Contact forces on a line: energy bounds for AAAABC with masses 1 : 4 : 2

Particles on a continuous line, at zero total momentum, have H = Σpᵢ²/2mᵢ − Σgᵢⱼ δ(xᵢ − xⱼ), with ħ = 1, masses m_A = 1, m_B = 4 and m_C = 2, and couplings g_AA = −1, g_AB = 1, g_AC = 3 and g_BC = 0. Like particles are bosons. Bound the bottom E of the spectrum of AAAABC, and test its stability.

Bounds given as decimals are rounded outwards (lower ones down, upper ones up), and decimal values of ε down. Percentages come from the printed numbers.

Pairs. If the kinetic energy is shared out as Σaᵢⱼpᵢⱼ², with pᵢⱼ conjugate to xᵢ − xⱼ, each attractive pair contributes at least −g²/4a. With μ the reduced mass, the naive a = 1/(10μ) drops the pairs' overall motion, and Hall and Post's a = (mᵢ + mⱼ)/(2μΣm) does not. Their optimized version also mixes spectators' momenta into each pᵢⱼ (particles are numbered alphabetically). Percentages are gaps to the best upper bound, relative to its size.
The attractive pairs AB and AC get a = (1/8, 3/20) and E ≥ 4 × (−2) + 4 × (−15) = −68 (543%), or a = (5/16, 9/40) and E ≥ 4 × (−4/5) + 4 × (−10) = −216/5 (309%). With p₁₅ = (p₁ − p₅)/2 − (43/267)(p₂ + p₃ + p₄) − (13/178)p₆ and p₁₆ = (p₁ − p₆)/2 − (68/217)(p₂ + p₃ + p₄) − (89/434)p₅, the shares can be a = (0.2242, 0.6076), rounded down, and E ≥ −19.28 (82%).

Orderings. Cut space into the orderings of the particles, and split each contact's g into shares y and y′ for the two orderings that meet there. In one ordering, give the particles numbers u that step up by y from left to right. Completing the squares |∂ᵢΨ + 2mᵢuᵢΨ|², with Σmu shifted to 0, absorbs those shares and leaves the energy ε = −2[Σmu² − (Σmu)²/Σm], so E ≥ min ε. One choice is y = g/2. Another is Barta's, 2mᵢuᵢ = −∂ᵢ ln ψ for ψ = exp(−Σκᵢⱼ|xᵢ − xⱼ|) with κ = μg, and then ε is ψ's local energy. Mirror images are counted together.
Here κ = −1/2 (AA), 4/5 (AB), 2 (AC) and 0 (BC).
ordering | ε for y = g/2 | 2mu from ψ | its ε
AAAABC | −14/5 | −13/10, −23/10, −33/10, −43/10, 16/5, 8 | −1773/50
AAAACB | −26/5 | −13/10, −23/10, −33/10, −43/10, 8, 16/5 | −1773/50
AAABAC | −269/20 | −13/10, −23/10, −33/10, 8/5, −27/10, 8 | −289/10
AAABCA | −101/20 | −13/10, −23/10, −33/10, 8/5, 4, 13/10 | −141/10
AAACAB | −701/20 | −13/10, −23/10, −33/10, 4, −3/10, 16/5 | −713/50
AAACBA | −25/4 | −13/10, −23/10, −33/10, 4, 8/5, 13/10 | −141/10
AABAAC | −41/5 | −13/10, −23/10, 0, −17/10, −27/10, 8 | −1229/50
AABACA | −121/4 | −13/10, −23/10, 0, −17/10, 4, 13/10 | −489/50
AABCAA | −31/5 | −13/10, −23/10, 0, 0, 23/10, 13/10 | −349/50
AACAAB | −119/5 | −13/10, −23/10, 0, 7/10, −3/10, 16/5 | −253/50
AACABA | −749/20 | −13/10, −23/10, 0, 7/10, 8/5, 13/10 | −49/10
ABAAAC | −101/20 | −13/10, −8/5, −7/10, −17/10, −27/10, 8 | −45/2
ABAACA | −104/5 | −13/10, −8/5, −7/10, −17/10, 4, 13/10 | −77/10
ACAAAB | −269/20 | −13/10, −4, 17/10, 7/10, −3/10, 16/5 | −393/50
BAAAAC | −4 | −16/5, 3/10, −7/10, −17/10, −27/10, 8 | −1133/50
Halving is limited by AACABA, where u = (0, −1/2, 1, 5/2, 3, 7/2) and E ≥ −2[227/4 − (39/2)²/10] = −749/20 (254%). Barta's choice is limited by AAAABC, and gives E ≥ −1773/50 (235%).

Best shares. Maximizing min ε, with y + y′ ≥ g at each contact, is a convex problem, whose solution is rounded here. The last column compares its multipliers with the orderings' probabilities in the best one-term trial state, each rounded so that they add up to 1.
ordering | y | ε | probability
AAAABC | −0.5, −0.5, −0.5, 1.77, 0.74 | −11.67 | 0.029 / 0.012
AAAACB | −0.5, −0.5, −0.5, 2.51, −0.74 | −11.67 | 0.055 / 0.022
AAABAC | −0.5, −0.5, 1.19, −0.77, 2.05 | −11.59 | 0.046 / 0.019
AAABCA | −0.5, −0.5, 1.53, 0.41, 0.95 | −11.58 | 0.083 / 0.074
AAACAB | −0.5, −0.5, 1.71, 0.49, −0.04 | −11.53 | 0.056 / 0.051
AAACBA | −0.5, −0.5, 2.09, −0.41, 1.04 | −11.63 | 0.109 / 0.105
AABAAC | −0.5, 0.74, −0.19, −0.5, 2.25 | −11.66 | 0.053 / 0.028
AABACA | −0.5, 1.01, −0.53, 1.45, 0.75 | −11.66 | 0.099 / 0.107
AABCAA | −0.5, 1.29, 0, 1.55, −0.5 | −11.54 | 0.121 / 0.145
AACAAB | −0.5, 1.08, 1.29, −0.5, 0.21 | −11.68 | 0.053 / 0.074
AACABA | −0.5, 1.28, 0.91, −0.29, 0.79 | −11.70 | 0.106 / 0.152
ABAAAC | 0.35, 0.26, −0.5, −0.5, 2.4 | −11.61 | 0.044 / 0.030
ABAACA | 0.56, −0.01, −0.5, 1.72, 0.6 | −11.58 | 0.083 / 0.112
ACAAAB | 0.52, 1.92, −0.5, −0.5, 0.44 | −11.59 | 0.041 / 0.055
BAAAAC | 0.65, −0.5, −0.5, −0.5, 2.48 | −11.58 | 0.022 / 0.014
So E ≥ −11.70, and with six decimals in y, E ≥ −11.62 (9.9%, 0.1 s).

Upper bounds. The state exp(−Σ c × gap between neighbours) is continuous if each rate c depends only on the two groups that the gap separates, and an ordering then has weight Π1/c, as does its mirror image.
Barta's ψ has c = 13/10 (A|AAABC), 16/5 (B|AAAAC), 8 (C|AAAAB), 18/5 (AA|AABC), 29/10 (AB|AAAC), 53/10 (AC|AAAB), 56/5 (BC|AAAA), 69/10 (AAA|ABC) and 18/5 (AAB|AAC), and the weighted mean of its ε gives E ≤ −9.70. Rates (1.8, 3.7, 6.8, 4.2, 4, 5.7, 9.5, 6.8, 4.7) give −10.41, and a sum of six such terms gives −10.57 (9.1 s).

Result. The same method bounds the fragments, whose energies are the break-up thresholds. For the whole cluster, −11.62 ≤ E ≤ −10.57. The thresholds obey E(AAABC) ≥ −9.61, E(AAAAC) ≥ −8.46, E(AAAC) + E(AB) ≥ −7.52 and E(AABC) + E(AA) ≥ −6.99, and the rest are no lower than the last, so AAAABC is stable by at least 0.96.